The lowest energy per electron in the attractive Hubbard model on the simple cubic lattice

Spin-½ electrons move on an infinite three-dimensional lattice. The bond vectors, in the lattice basis, are (1,0,0), (0,1,0), (0,0,1). Each site has six bonds.

  H = −Σ_bonds t T_ij + Σ_sites U d_i,

with T_ij = Σ_σ (c†_iσ c_jσ + h.c.), n_i = n_i↑ + n_i↓ and d_i = n_i↑ n_i↓. Here t = 1 and U = −6. What is the least x = x_c for which H + xN ≥ 0 at every electron number N? Then −x_c is the infimum of the energy per electron.

Bounds are rounded outwards (lower ones down, upper ones up), and Lanczos's values of Δ up; a tiny safety margin can shift even round values. Percentages come from the printed bounds.

A lower bound on x_c. A pair of energy Δ shows that x_c ≥ −Δ/2. The one-electron band is ε = −2 cos k₁ − 2 cos k₂ − 2 cos k₃. Apply c†_i↑ c†_i↓, summed over the cells R with phase exp(ik·R) at k = (0, 0, 0), to the empty lattice. Lanczos's recursion from this state has the diagonal elements −6, 0, 0, 0, 0 and squared couplings 24, 36, 340/9, 308/9. Two vectors give Δ = −3 − √(9 + 24) ≤ −8.7445, and further ones −9.8629, −10.5153 and −10.8910.
A larger basis has every configuration, up to translation, that H reaches in a few steps from a pair within one site. With 129 of them, the lowest Δ is about −10.924 at k = (0, 0, 0), −10.045 at (0, 0, π/2), −8.792 at (0, 0, π), −8.060 at (0, π, π/2), −7.211 at (0, π, π), −7.099 at (2π/3, 2π/3, 2π/3) and −6.000 at (π, π, π). At k = (0, 0, 0) the proved bounds are:
steps | configurations | x_c is at least
1 | 7 | 4.3722
2 | 25 | 4.9314
3 | 63 | 5.2606
4 | 129 | 5.4621
6 | 377 | 5.6805
8 | 833 | 5.7891
One electron at k = (0, 0, 0) has energy at most −6.0000, so x_c ≥ 6, which is better.

An upper bound. Spread the terms of one cell of H + xN over equivalent places in a cluster operator h. The whole is then a positive sum of symmetric copies of h, so if the empty state is lowest in each, it is an exact ground state. The table has the least x for which this was proved, with each type of term's total shared equally and with the shares optimized. Sites are named by position, so 100 is the site at (1,0,0).
row | sites | bonds | equal weights | optimized | excess over 6 | seconds
(a) | 000 001 | 1 | 7.685 | 7.685 | 28% | <0.1
(b) | 000 001 010 | 2 | 7.731 | 7.243 | 21% | <0.1
(c) | 000 001 010 011 | 4 | 7.029 | 7.029 | 17% | <0.1
(d) | 000 001 010 100 | 3 | 8.161 | 7.001 | 17% | <0.1
(e) | 000 001 010 011 100 | 5 | 7.367 | 6.865 | 14% | 0.1
(f) | 001 010 011 012 021 | 4 | 8.655 | 6.843 | 14% | <0.1
(g) | 000 001 010 011 100 101 | 7 | 7.046 | 6.762 | 13% | 0.2
(h) | 001 010 011 012 021 111 | 5 | 9.153 | 6.731 | 12% | 0.2
(i) | 000 001 010 011 100 101 110 | 9 | 6.911 | 6.687 | 11% | 0.6
(j) | 011 101 110 111 112 121 211 | 6 | 9.638 | 6.646 | 11% | 0.7
(k) | 000 001 010 011 100 101 110 111 | 12 | 6.629 | 6.629 | 10% | 2
(l) | 011 012 101 110 111 112 121 211 | 8 | 8.767 | 6.589 | 9.8% | 3

Row (a), with sites numbered from 1 as listed, has bonds 12. At x = 7.69, take
  h = −3 T_12 − 6(d_1 + d_2)/2 + 7.69(n_1 + n_2)/2.
With 1, 2, … electrons the lowest levels are all positive: about 0.85, 0.005, 5.54, 9.38. So x_c ≤ 7.69. The table's 7.685 has a separate certificate, not shown, with less rounded coefficients.

Row (b) has bonds 12 13. At x = 7.25, take
  h = −3(T_12 + T_13)/2 − 4.243 d_1 − 1.757(d_2 + d_3)/2 + 4.245 n_1 + 3.005(n_2 + n_3)/2.
The levels are all positive: about 0.35, 0.005, 1.24, 2.00, 6.04, 8.50. So x_c ≤ 7.25. The table's 7.243 has a separate certificate.

Row (g) has bonds 12 13 15 24 26 34 56. At x = 6.77, take
  h = −0.936 T_12 − 1.834(T_13 + T_15 + T_24 + T_26)/4 − 0.23(T_34 + T_56)/2 − 4.306(d_1 + d_2)/2 − 1.694(d_3 + d_4 + d_5 + d_6)/4 + 4.486(n_1 + n_2)/2 + 2.284(n_3 + n_4 + n_5 + n_6)/4.
The levels are all positive: about 0.11, 0.003, 0.38, 0.56, 0.97, 1.17, 1.65, 1.95, 3.12, 3.76, 6.14, 7.54. So x_c ≤ 6.77. The table's 6.762 has a separate certificate.

Row (h) has bonds 13 23 34 35 36. At x = 6.74, take
  h = −3(T_13 + T_23 + T_34 + T_35 + T_36)/5 − 2.27(d_1 + d_2 + d_4 + d_5 + d_6)/5 − 3.73 d_3 + 3.008(n_1 + n_2 + n_4 + n_5 + n_6)/5 + 3.732 n_3.
The levels are all positive: about 0.11, 0.003, 0.50, 0.68, 1.19, 1.38, 1.90, 2.07, 2.62, 2.78, 6.06, 7.48. So x_c ≤ 6.74. The table's 6.731 has a separate certificate.

Row (l) is best, and equal weights reach only 6.629. Result: 6 ≤ x_c ≤ 6.589. So no larger complex can lie more than 0.589 per electron below the best of the trial states. The upper bound comes from row (l), by a separate certificate that is not shown.